A moment hierarchy for Ni₁₂Cu₁₂ as a sawtooth ring of 12 triangles

Sites 1, 3, 5, 7, 9, 11, 13, 15, 17, 19, 21, 23 are Ni²⁺ (s = 1); sites 2, 4, 6, 8, 10, 12, 14, 16, 18, 20, 22, 24 are Cu²⁺ (s = 1/2). H = Σ J Sᵢ·Sⱼ over 36 bonds (model values, cm⁻¹):
J = 20 on the path 1–2–…–24, 1–24
J = 10 on 1–3, 1–23, 3–5, 5–7, 7–9, 9–11, 11–13, 13–15, 15–17, 17–19, 19–21, 21–23
It has 2.2×10⁹ states and 24 site symmetries. Enclose its ground-state energy E₀.

Bounds are rounded outwards (lower ones down, upper ones up). Gaps and percentages come from the printed bounds.

Luttinger–Tisza. As a matrix, J + diag(μ) ⪰ 0 for μ = 20 on {1,3,5,7,9,11,13,15,17,19,21,23} and 40 on {2,4,6,8,10,12,14,16,18,20,22,24}. Then H + ½Σ μSᵢ² is a sum of squares, and E₀ ≥ −½Σ μ s(s+1) = −½(12×20×2 + 12×40×0.75) ≥ −420.00. With s² instead, unentangled states have ⟨H⟩ ≥ −180.00.

Or split H into solvable pieces and their symmetry images, and add up the minima. S(A) sums the spins on the sites A:
  5 S(1,2,3)² ≥ 5×(1/2)×(3/2) = 3.75 [12 images]
  10 S₂·S(1,3) ≥ −10×(1/2)×(2 + 1) = −15 [12 images]
Pairs in several pieces get their full J: 2×10 = 20 on 1–2 (and pairs equivalent by symmetry). Subtract the squares' s(s+1) terms, 120×2 + 60×0.75 = 285. So E₀ ≥ 12×3.75 − 12×15 − 285 = −420.

Matrix-product states of spin 0 keeping 10, 30, 100 and 300 multiplets (10 s) certify E₀ ≤ −302.99, −304.41, −304.55 and −304.55. From below, minimize ⟨H⟩ over moments that obey ⟨O†O⟩ ≥ 0 for O in a growing span of operators, and two commutator conditions that any ground state meets. Quadratics are Sᵢ·Sⱼ, Sᵢ×Sⱼ and the symmetric traceless tensors SᵢᵃSⱼᵇ (also with i = j). Gaps are relative to the best trial energy, −304.55:
  the identity and the 24 spins, which is Luttinger–Tisza with the best μ (18 moments, <0.1 s): E₀ ≥ −420.00, gap 38%
  + quadratics on the 36 bonds (136 moments, 0.2 s): E₀ ≥ −328.30, gap 7.8%
  + quadratics on 84 pairs within distance 2 (464 moments, 0.7 s): E₀ ≥ −324.78, gap 6.6%
  + quadratics on all 276 pairs (1581 moments, 16 s): E₀ ≥ −322.64, gap 5.9%
  + ⟨[H, Sᵢ·Sⱼ×Sₖ]⟩ = 0 (1581 moments, 14 s): E₀ ≥ −321.52, gap 5.6%
  + ⟨[O†, [H, O]]⟩ ≥ 0 (1581 moments, 43 s): E₀ ≥ −319.29, gap 4.8%
  + Sᵢ(Sⱼ·Sₖ) and Sᵢ·Sⱼ×Sₖ on connected sites (2870 moments, 58 s): E₀ ≥ −307.15, gap 0.85%
So −12.798 ≤ E₀/24 ≤ −12.689. Entanglement gains at least −180 + 304.55 = 124.55 cm⁻¹, and the enclosure's width, 2.6, is 2.1% of that.

The quadratics gain 97.36 in reaching −322.64. That bound falls to −326.00 (3% of the gain lost) without Sᵢ·Sⱼ, falls to −353.84 (32% of the gain lost) without Sᵢ×Sⱼ and falls to −326.18 (4% of the gain lost) without the tensors.

Uncertified mean ⟨Sᵢ·Sⱼ⟩ in the last relaxation (trial state in brackets), for 192 of the 276 pairs:
  distance 1: −0.532 (−0.540) on 24 pairs like 1–2, −0.431 (−0.377) on 12 pairs like 1–3
  distance 2: 0.149 (0.189) on 24 pairs like 1–4, −0.232 (−0.377) on 12 pairs like 1–5, 0.045 (0.041) on 12 pairs like 2–4
  distance 3: 0.073 (0.079) on 24 pairs like 1–6, 0.049 (0.050) on 12 pairs like 1–7
  distance 4: −0.037 (−0.092) on 24 pairs like 1–8
  distance 5: 0.000 (−0.060) on 24 pairs like 1–10
  distance 6: 0.017 (0.064) on 24 pairs like 1–12
The pieces' gap of 38% arises as the trial state's unrounded correlations give 5 S(1,2,3)² ≈ 9.2 against 3.75 and 10 S₂·S(1,3) ≈ −10.8 against −15.

With ⟨H⟩ at most the trial energy, quadratics and commutators certify that in any ground state ⟨Sᵢ·Sⱼ⟩, averaged over the 12 pairs like 1–3, is in [−0.915, −0.027], out of [−2, 1]. Likewise S(S+1) ≤ 16.2, so the total spin is at most 3.